Order of two Bloch levels at Γ in a face-centred cubic lattice with space group Fd3̄m

A particle in the infinite continuum has H = −∇² + V, with

V = −0.8 C₁ − 0.6 C₂
C₁ = sin(x + y) sin z + cos(x − y) cos z
C₂ = cos 2x cos 2y cos 2z

Lengths are in units of a/2π and energies of (2πħ/a)²/2m, for a cube of side a. Reciprocal vectors G = (h, j, l) have integer entries that are all even or all odd, and |G|² = h² + j² + l².

At Bloch vector k = (0, 0, 0), sector A is even under (x, y, z) → (y, x, z) and (x + π/2, y + π/2, −z), and odd under (−y + π/2, −x + π/2, z). Sector B is even under (z, y, x) and (y, x, z), and odd under (−x, y + π/2, z + π/2). Bound their lowest levels, E_A and E_B, and Δ = E_B − E_A. “+ cyclic” adds the two images, under x → y → z → x, of all the terms before it in its sum.

Bounds are rounded outwards (lower ones down, upper ones up). Percentages, and bounds on Δ for this V, come from the printed numbers.

Term by term V ≥ −(0.8×2 + 0.6×1) = −2.2, and subdividing the cell proves V ≥ v = −1.41.

Sector A has symmetrized waves of kinetic energy 3, 8, 8, …, of which twelve are needed.

function | kinetic energy t | mean square
f₁ = cos(x + y) sin z | 3 | 1/4
f₂ = sin(2x + 2y) | 8 | 1/2
f₃ = cos 2x sin 2z + cos 2y sin 2z | 8 | 1/2
f₄ = sin(3x + y) cos z + sin(x + 3y) cos z | 11 | 1/2
f₅ = cos(3x − y) sin z + cos(x − 3y) sin z | 11 | 1/2
f₆ = cos(x + y) sin 3z | 11 | 1/4
f₇ = sin(2x + 2y) cos 2z | 12 | 1/4
f₈ = cos(3x + 3y) sin z | 19 | 1/4
f₉ = cos(3x − y) sin 3z + cos(x − 3y) sin 3z | 19 | 1/2
f₁₀ = sin 4x cos 2z + sin 4y cos 2z | 20 | 1/2
f₁₁ = cos(3x + 3y) sin 3z | 27 | 1/4
f₁₂ = sin(4x + 4y) cos 2z | 36 | 1/4

C₁f₁ = (1/4) f₂ + (1/4) f₃ − (1/4) f₇
C₂f₁ = −(1/8) f₁ − (1/8) f₅ + (1/8) f₆ − (1/8) f₈ + (1/8) f₉ + (1/8) f₁₁
Vf₁ = 0.075 f₁ − 0.2 f₂ − 0.2 f₃ + 0.075 f₅ − 0.075 f₆ + 0.2 f₇ + 0.075 f₈ − 0.075 f₉ − 0.075 f₁₁
C₁f₂ = (1/2) f₁ + (1/2) f₄ − (1/2) f₈
C₂f₂ = (1/4) f₁₀ + (1/4) f₁₂
Vf₂ = −0.4 f₁ − 0.4 f₄ + 0.4 f₈ − 0.15 f₁₀ − 0.15 f₁₂

So f₁ has energy θ = 3 + 0.075 = 3.075, and squared couplings (after normalization) w₂ = 0.2²×2 = 0.08, w₃ = 0.2²×2 = 0.08, w₅ = 0.075²×2 = 0.01125, w₆ = 0.075² = 0.005625, w₇ = 0.2² = 0.04, w₈ = 0.075² = 0.005625, w₉ = 0.075²×2 = 0.01125 and w₁₁ = 0.075² = 0.005625. Orthogonal to f₁ and f₂, H ≥ t + v ≥ 8 − 1.41 = 6.59. So E = 3.0269 is a lower bound if the Schur complement of H − E on f₁ and f₂ is nonnegative. Each other function lowers that by at most the product of its couplings over t + v − E, which leaves 1/4 × [[a, b], [b, c]], with
a = 0.0481 − 0.08/3.5631 − 0.016875/6.5631 − 0.04/7.5631 − 0.016875/14.5631 − 0.005625/22.5631 ≥ 0.01637
c = 9.9462 − 0.32/6.5631 − 0.16/14.5631 − 0.045/15.5631 − 0.0225/31.5631 ≥ 9.88285
|b| = |−0.4 − 0.03/14.5631| ≤ 0.40207
As a > 0 and ac ≥ b², E_A ≥ 3.0269. From above, f₁ + u f₂ has energy (3.075 − 0.8 u + 16 u²)/(1 + 2 u²), and u = 0.04 gives E_A ≤ 3.0589.

Sector B starts at t = 3, 4, 11, …, of which seven are needed.

function | t | mean square
g₁ = sin(x + y) cos z + cos(x − y) sin z | 3 | 1/2
g₂ = sin 2x + sin 2y + sin 2z | 4 | 3/2
g₃ = sin(3x + y + z) − sin(3x + y − z) − sin(3x − y + z) − sin(3x − y − z) + cyclic | 11 | 6
g₄ = sin 2x sin 2y sin 2z | 12 | 1/8
g₅ = sin(3x + 3y + z) + sin(3x + 3y − z) − sin(3x − 3y + z) + sin(3x − 3y − z) + cyclic | 19 | 6
g₆ = sin 4x cos 2y cos 2z + cyclic | 24 | 3/8
g₇ = sin(3x + 3y) cos 3z + cos(3x − 3y) sin 3z | 27 | 1/2

C₁g₁ = (1/2) g₂ + (1/2) g₄
C₂g₁ = −(1/8) g₁ − (1/16) g₃ + (1/16) g₅ + (1/8) g₇
Vg₁ = 0.075 g₁ − 0.4 g₂ + 0.0375 g₃ − 0.4 g₄ − 0.0375 g₅ − 0.075 g₇
C₁g₂ = (3/2) g₁ − (1/4) g₃
C₂g₂ = (1/2) g₆
Vg₂ = −1.2 g₁ + 0.2 g₃ − 0.3 g₆

Here θ = 3 + 0.075 = 3.075, and w₂ = 0.4²×3 = 0.48, w₃ = 0.0375²×12 = 0.016875, w₄ = 0.4²/4 = 0.04, w₅ = 0.0375²×12 = 0.016875 and w₇ = 0.075² = 0.005625. Keeping g₁ and g₂, with E = 2.685 below 11 − 1.41:
a = 0.39 − 0.016875/6.905 − 0.04/7.905 − 0.016875/14.905 − 0.005625/22.905 ≥ 0.3811
c = 3.945 − 0.48/6.905 − 0.0675/19.905 ≥ 3.872
|b| = |−1.2 − 0.09/6.905| ≤ 1.2131
As a > 0 and ac ≥ b², E_B ≥ 2.685. From above, g₁ + u g₂ has energy (3.075 − 2.4 u + 12 u²)/(1 + 3 u²), and u = 0.31 gives E_B ≤ 2.705.

So far −0.3739 ≤ Δ ≤ −0.3219, which already puts B lower. Now let P project on a sector's n functions of least kinetic energy, listed above or not. Ritz's upper bound ignores the rest. Schur's lower bound keeps the couplings to them, but lowers V to −1.41 among them. Aronszajn's lowers W = V + 1.41 ≥ 0 to WP(PWP)⁻¹PW, and also bounds the second level, which Temple's inequality needs.

sector | n | Ritz (upper) | Schur | Aronszajn | Temple | (upper − best lower)/splitting | time
A | 1 | 3.075 | 3.020 | 3.022 | 3.006 | 15% | 4 ms
A | 3 | 3.0428 | 3.0328 | 3.0329 | 3.0250 | 2.9% | 4 ms
A | 7 | 3.0362 | 3.0343 | 3.0343 | 3.0301 | 0.55% | 4 ms
A | 16 | 3.03473 | 3.03444 | 3.03444 | 3.03341 | 0.084% | 5 ms
A | 38 | 3.03445895 | 3.03445877 | 3.03445877 | 3.03445739 | 5.2×10⁻⁵% | 8 ms
B | 1 | 3.08 | 2.09 | 2.29 | 2.15 | 228% | 5 ms
B | 3 | 2.6936 | 2.6877 | 2.6878 | 2.6583 | 1.7% | 5 ms
B | 7 | 2.68876 | 2.68853 | 2.68853 | 2.68567 | 0.066% | 5 ms
B | 17 | 2.68854769 | 2.68854766 | 2.68854766 | 2.68854721 | 8.7×10⁻⁶% | 5 ms

Hence −0.34591129 ≤ Δ ≤ −0.34591108, and B is lower. Among all the levels at this k (uncertified), E_A is shared by bands 7 to 9 and E_B is band 2.

First-order perturbation theory gives Δ = 0, missing the splitting. Second order gives 3.075 − 0.16/5 − 0.016875/8 − 0.04/9 − 0.016875/16 − 0.005625/24 ≈ 3.03516 for A, which is provably too high, by about 0.20% of |Δ|. For B it gives 3.075 − 0.48/1 − 0.016875/8 − 0.04/9 − 0.016875/16 − 0.005625/24 ≈ 2.58716, which is provably too low, by about 29% of |Δ|.

By Hellmann–Feynman, ⟨C⟩ is a level's slope in that term's amplitude. The means in the converged states are uncertified, and the last column is proved.

term | mean in f₁ | in state A | in g₁ | in state B | Δ without the term
C₁ | 0 | 0.09 | 0 | 0.75 | [−0.000001, 0.000001]
C₂ | −1/8 | −0.11 | −1/8 | −0.08 | [−0.326, −0.325]